Moment bounds for a dimer of corner-sharing t₂g ions with six electrons

The cluster has six orbitals and six electrons, with model parameters in eV:
- ion A: orbitals xz, yz and xy at ε = 0, with yz and xy raised by 0.5; U = 2, J = 0.3
- ion B: orbitals xz, yz and xy at ε = −1, with yz and xy raised by 0.5; U = 2, J = 0.3
Each atom has Σ εᵢnᵢ + U Σ nᵢ↑nᵢ↓, plus Kanamori's (U − 5J/2)nᵢnⱼ − 2J Sᵢ·Sⱼ + J(c†ᵢ↑c†ᵢ↓cⱼ↓cⱼ↑ + h.c.) for each pair of its orbitals. The hopping −t Σσ (c†ᵢσ cⱼσ + h.c.) has t = 0.2 for A(xz)–B(xz) and A(yz)–B(yz).

E(S) is this finite model's lowest energy with total spin S, measured from 5.6 eV, the rounded minimum without hopping. Do high-degree operators on single atoms or bilinears between atoms give the better lower bound?

Bounds are rounded outwards (lower ones down, upper ones up, after a tiny safety margin that can shift even round values). Gaps and percentages come from the printed numbers, and those marked ≤ are rounded up.

Writing n(s) for n electrons with spin s, the interacting atoms have these lowest energies at and near their fillings:
- A: 2(0) at 1.874; 2(1) at 1.6; 3(1/2) at 4.917; 3(3/2) at 4.3; 4(0) at 9.7; 4(1) at 9.1
- B: 2(0) at −0.126; 2(1) at −0.4; 3(1/2) at 1.917; 3(3/2) at 1.3; 4(0) at 5.7; 4(1) at 5.1

Without hopping, a lowest state has 3(3/2) on A and 3(3/2) on B, at 4.3 + 1.3. With it, numerical eigenvectors give E(0) ≤ −0.09636, E(1) ≤ −0.08043, E(2) ≤ −0.04817 and E(3) ≤ 0.0001. For certified lower bounds we minimize ⟨H⟩ over symmetric moments that make ⟨X†Y⟩ positive semidefinite for X and Y in one list for the whole cluster, in a state annihilated by Σnᵢ − 6, by the total Sᶻ − S and S⁺, and by operators that lead to an impossible sector. The list always has 1, c, c† and the bilinears within each atom.

One route adds the bilinears between atoms, which gives the D, Q and G conditions. The other makes each interacting atom's density matrix positive, and adds the spin-½ parts of its cubic operators c†cc and quintic ones c†c†ccc, with adjoints, in which just one orbital, a hopping one, appears an odd number of times. For example, with A's orbitals numbered in order, the commutator of c₁↑ with that atom's energy is 2n₁↓c₁↑ + 1.1n₂↑c₁↑ + 1.4n₂↓c₁↑ − 0.3S⁻₂c₁↓ + 0.3c†₁↓c₂↓c₂↑ + 1.1n₃↑c₁↑ + 1.4n₃↓c₁↑ − 0.3S⁻₃c₁↓ + 0.3c†₁↓c₃↓c₃↑. Spin dressing adds Sᶻc↑ + S⁻c↓, with an ion's spin and another atom's hopping electron.

constraints | moments for each S | seconds | E(0) ≥ | E(1) ≥ | E(2) ≥ | gap/|E(0)|
atomic density matrices | 123, 250, 250 | 0.5 | −0.801 | −0.601 | −0.301 | 731%
those + cubic | 249, 502, 502 | 2.0 | −0.1123 | −0.0953 | −0.0540 | 17%
those + cubic + quintic | 1579, 3162, 3162 | 55 | −0.09673 | −0.0857 | −0.0514 | 0.38%
DQG | 93, 202, 202 | 0.4 | −0.1253 | −0.0957 | −0.04818 | 30%
DQG + atomic density matrices | 151, 322, 322 | 0.7 | −0.1244 | −0.0948 | −0.04818 | 29%
both routes | 1579, 3178, 3178 | 51 | −0.09663 | −0.0843 | −0.04818 | 0.28%
both + spin dressing | 1703, 3480, 3480 | 58 | −0.09648 | −0.0817 | −0.04818 | 0.12%

For the singlet, which hopping takes down to −0.0964 eV, the atomic route ends within 0.37 meV, while DQG leaves 28.94 meV. The trial states put the triplet 15.93 meV above the singlet, and the table proves at least 14.66 meV. These are some uncertified optimal moments for S = 0, each rounded on its own, where a hop is Σσ (c†c + h.c.).

mean of | first row | with cubic | DQG | last row | trial state, symmetrized
electrons in A(xz) | 1.000 | 0.985 | 0.972 | 0.984 | 0.984
electrons in A(yz) | 1.000 | 0.980 | 0.969 | 0.984 | 0.984
electrons in A(xy) | 1.000 | 1.000 | 1.000 | 1.000 | 1.000
electrons in B(xz) | 1.000 | 1.020 | 1.031 | 1.016 | 1.016
electrons in B(yz) | 1.000 | 1.015 | 1.028 | 1.016 | 1.016
electrons in B(xy) | 1.000 | 1.000 | 1.000 | 1.000 | 1.000
spin squared on A | 3.750 | 3.627 | 3.597 | 3.661 | 3.661
spin squared on B | 3.750 | 3.627 | 3.597 | 3.661 | 3.661
hop A(xz)–B(xz) | 2.000 | 0.553 | 0.597 | 0.482 | 0.482
hop A(yz)–B(yz) | 2.000 | 0.553 | 0.596 | 0.482 | 0.482
spin product of A and B | −3.750 | −3.627 | −3.597 | −3.661 | −3.661

Scaling every hopping changes the comparison as follows, leaving out rows with a trial energy above −0.005 eV.

S | factor | E(S) ≤ | with cubic | gap | DQG | gap
0 | 0.25 | −0.0060 | −0.0071 | 18% | −0.0084 | 40%
0 | 0.5 | −0.0240 | −0.0284 | 18% | −0.0328 | 37%
0 | 2 | −0.3819 | −0.4298 | 13% | −0.4536 | 19%
0 | 4 | −1.3958 | −1.4637 | 4.9% | −1.505 | 7.8%
1 | 0.25 | −0.00501 | −0.00576 | 15% | −0.0062 | 24%
1 | 0.5 | −0.0200 | −0.0233 | 17% | −0.0246 | 23%
1 | 2 | −0.3247 | −0.3865 | 19% | −0.3657 | 13%
1 | 4 | −1.2923 | −1.394 | 7.9% | −1.3524 | 4.7%
2 | 0.5 | −0.012041 | −0.0131 | 8.8% | −0.012042 | ≤0.01%
2 | 2 | −0.19074 | −0.2315 | 21% | −0.19075 | ≤0.01%
2 | 4 | −0.69482 | −0.875 | 26% | −0.69483 | ≤0.01%